Ternary alloy on the checkerboard lattice: how to share the energy among clusters

The infinite checkerboard lattice consists of the integer points (x, y) with x + y odd, with metric R² = x² + y². Only symmetries that also keep the grid of points with x and y both even count. Each site holds an atom X, Y or Z. An X or Y has the energy −μ, and a pair of them has V, labelled by its symmetry class and species. Z has no energy.

class | R² | example | pairs per site
1 | 2 | (1,0) to (0,1) | 2
2 | 4 | (−1,0) to (1,0) | 1

Bound the ground-state energy per site, E₀, for (V₁_XX, V₁_YY, V₁_XY, V₂_XX, V₂_YY, V₂_XY, μ_X, μ_Y) = (3, −1, −1, −1, 2, −2, 2, 3), (20, 9, 3, 16, 10, −2, 21, 16) and (−4, 1, −3, 2, 2, −1, 1, 2).

With θ and P the fractions of sites and of ordered pairs that hold those species, the energy per site is E = 2V₁_XX P₁_XX + 2V₁_YY P₁_YY + 4V₁_XY P₁_XY + V₂_XX P₂_XX + V₂_YY P₂_YY + 2V₂_XY P₂_XY − μ_X θ_X − μ_Y θ_Y. If a cluster's energy ε averages to E over its symmetry images, then E₀ ≥ min ε. Equal shares divide each coefficient by the number of such terms in the cluster. Optimized shares, from a linear program, move weight between terms that are congruent under the lattice's symmetries. Consistent marginals also allow differences of congruent products that are not in H, which average to zero too. Every bound is checked exactly on all states. The clusters need not be nested, and a site's letter also stands for its value.

sites | cluster | terms in θ_X, θ_Y, P₁_XX, P₁_YY, P₁_XY, P₂_XX, P₂_YY, P₂_XY | states up to symmetry
4 | a (0,−1), b (−1,0), c (1,0), d (0,1) | 4, 4, 4, 4, 8, 2, 2, 4 | 21
5 | a (0,−1), b (2,−1), c (1,0), d (0,1), e (2,1) | 5, 5, 4, 4, 8, 2, 2, 4 | 81
6 | a (1,0), b (3,0), c (0,1), d (4,1), e (1,2), f (3,2) | 6, 6, 4, 4, 8, 2, 2, 4 | 216
7 | a (0,−1), b (2,−1), c (−1,0), d (1,0), e (3,0), f (0,1), g (2,1) | 7, 7, 8, 8, 16, 4, 4, 8 | 648

The 4-site cluster can be checked by hand. The table below lists its states up to symmetry, with their sums of the terms in θ_X, θ_Y, P₁_XX, P₁_YY, P₁_XY, P₂_XX, P₂_YY, P₂_XY, and their energies.
For (3, −1, −1, −1, 2, −2, 2, 3), equal shares for (θ_X, θ_Y, P₁_XX, P₁_YY, P₁_XY, P₂_XX, P₂_YY, P₂_XY) are (−1/2, −3/4, 3/2, −1/2, −1/2, −1/2, 1, −1), which gives ε₁ ≥ −19/4.
For (20, 9, 3, 16, 10, −2, 21, 16), equal shares are (−21/4, −4, 10, 9/2, 3/2, 8, 5, −1), which gives ε₂ ≥ −41/4.
For (−4, 1, −3, 2, 2, −1, 1, 2), equal shares are (−1/4, −1/2, −2, 1/2, −3/2, 1, 1, −1/2), which gives ε₃ ≥ −31/4.

abcd | sums of its terms | 4ε₁ | 4ε₂ | 4ε₃
ZZZZ | 0, 0, 0, 0, 0, 0, 0, 0 | 0 | 0 | 0
ZZZX | 1, 0, 0, 0, 0, 0, 0, 0 | −2 | −21 | −1
ZZZY | 0, 1, 0, 0, 0, 0, 0, 0 | −3 | −16 | −2
ZZXX | 2, 0, 1, 0, 0, 0, 0, 0 | 2 | −2 | −10
ZZXY | 1, 1, 0, 0, 1, 0, 0, 0 | −7 | −31 | −9
ZZYY | 0, 2, 0, 1, 0, 0, 0, 0 | −8 | −14 | −2
ZXXZ | 2, 0, 0, 0, 0, 1, 0, 0 | −6 | −10 | 2
ZXXX | 3, 0, 2, 0, 0, 1, 0, 0 | 4 | 49 | −15
ZXXY | 2, 1, 0, 0, 2, 1, 0, 0 | −13 | −14 | −12
ZXYZ | 1, 1, 0, 0, 0, 0, 0, 1 | −9 | −41 | −5
ZXYX | 2, 1, 1, 0, 1, 0, 0, 1 | −7 | −16 | −20
ZXYY | 1, 2, 0, 1, 1, 0, 0, 1 | −16 | −33 | −11
ZYYZ | 0, 2, 0, 0, 0, 0, 1, 0 | −2 | −12 | 0
ZYYX | 1, 2, 0, 0, 2, 0, 1, 0 | −8 | −21 | −13
ZYYY | 0, 3, 0, 2, 0, 0, 1, 0 | −9 | 8 | 2
XXXX | 4, 0, 4, 0, 0, 2, 0, 0 | 12 | 140 | −28
XXXY | 3, 1, 2, 0, 2, 1, 0, 1 | −7 | 41 | −31
XXYY | 2, 2, 1, 1, 2, 0, 0, 2 | −18 | −12 | −28
XYYX | 2, 2, 0, 0, 4, 1, 1, 0 | −16 | 2 | −22
XYYY | 1, 3, 0, 2, 2, 0, 1, 1 | −19 | −5 | −13
YYYY | 0, 4, 0, 4, 0, 0, 2, 0 | −12 | 48 | 8

For (3, −1, −1, −1, 2, −2, 2, 3), take species X at (1,0); otherwise species Y, with periods (2,2), (2,−2) (4-site √2×√2 cell). Its moments (θ_X, θ_Y, P₁_XX, P₁_YY, P₁_XY, P₂_XX, P₂_YY, P₂_XY) are (1/4, 3/4, 0, 1/2, 1/4, 0, 1/2, 1/4), so E₀ ≤ −19/4. The table gives a lowest state of each cluster under equal shares, and its lower bounds. Gaps, in brackets, are relative to the ordering energy (a uniformly random configuration’s energy minus this one’s), −2 + 19/4 = 11/4. Consistent marginals gain nothing over optimized shares on these clusters. An entry “same” repeats the bound to its left.

sites | lowest state | equal | optimized
4 | XYYY | −19/4 | same
5 | XXYYY | −33/5 (67%) | −16/3 (21%)
6 | XYYYXY | −20/3 (70%) | −13/2 (64%)
7 | YYYXYYY | −34/7 (3.9%) | −19/4

So E₀ = −19/4. On 5 sites equal shares pick XXYYY, which, averaged over the cluster's symmetries, gives ⟨aˣcʸ⟩ = 1/2 but ⟨aʸcˣ⟩ = 0 (aˣ is 1 if a holds X, and otherwise 0), although these are congruent.

For (20, 9, 3, 16, 10, −2, 21, 16), take species Y at (1,0); species X at (1,2); otherwise species Z, with periods (2,2), (2,−2) (4-site √2×√2 cell). Its moments are (1/4, 1/4, 0, 0, 0, 0, 0, 1/4), so E₀ ≤ −41/4. Gaps, in brackets, are relative to the ordering energy, −19/9 + 41/4 = 293/36. Consistent marginals gain nothing over optimized shares on these clusters.

sites | lowest state | equal | optimized
4 | ZXYZ | −41/4 | same
5 | XXZYY | −84/5 (80%) | −11 (9.2%)
6 | XYZXXY | −89/6 (56%) | −29/2 (52%)
7 | XXZZZYY | −81/7 (16%) | −41/4

So E₀ = −41/4. On 5 sites equal shares pick XXZYY, which gives ⟨cˣ⟩ = 0 but ⟨aˣ⟩ = 1/2.

For (−4, 1, −3, 2, 2, −1, 1, 2), take species Y at (1,0); otherwise species X, with periods (2,2), (2,−2) (4-site √2×√2 cell). Its moments are (3/4, 1/4, 1/2, 0, 1/4, 1/2, 0, 1/4), so E₀ ≤ −31/4. Gaps, in brackets, are relative to the ordering energy, −25/9 + 31/4 = 179/36. Consistent marginals gain nothing over optimized shares on these clusters.

sites | lowest state | equal | optimized
4 | XXXY | −31/4 | same
5 | XXXYY | −47/5 (33%) | −8 (5.0%)
6 | XYXXXY | −28/3 (32%) | −17/2 (15%)
7 | XXXXXYY | −109/14 (0.72%) | −31/4

So E₀ = −31/4.

The linear programs for the two largest clusters took 0.08 s on 6 sites and 0.2 s on 7 sites.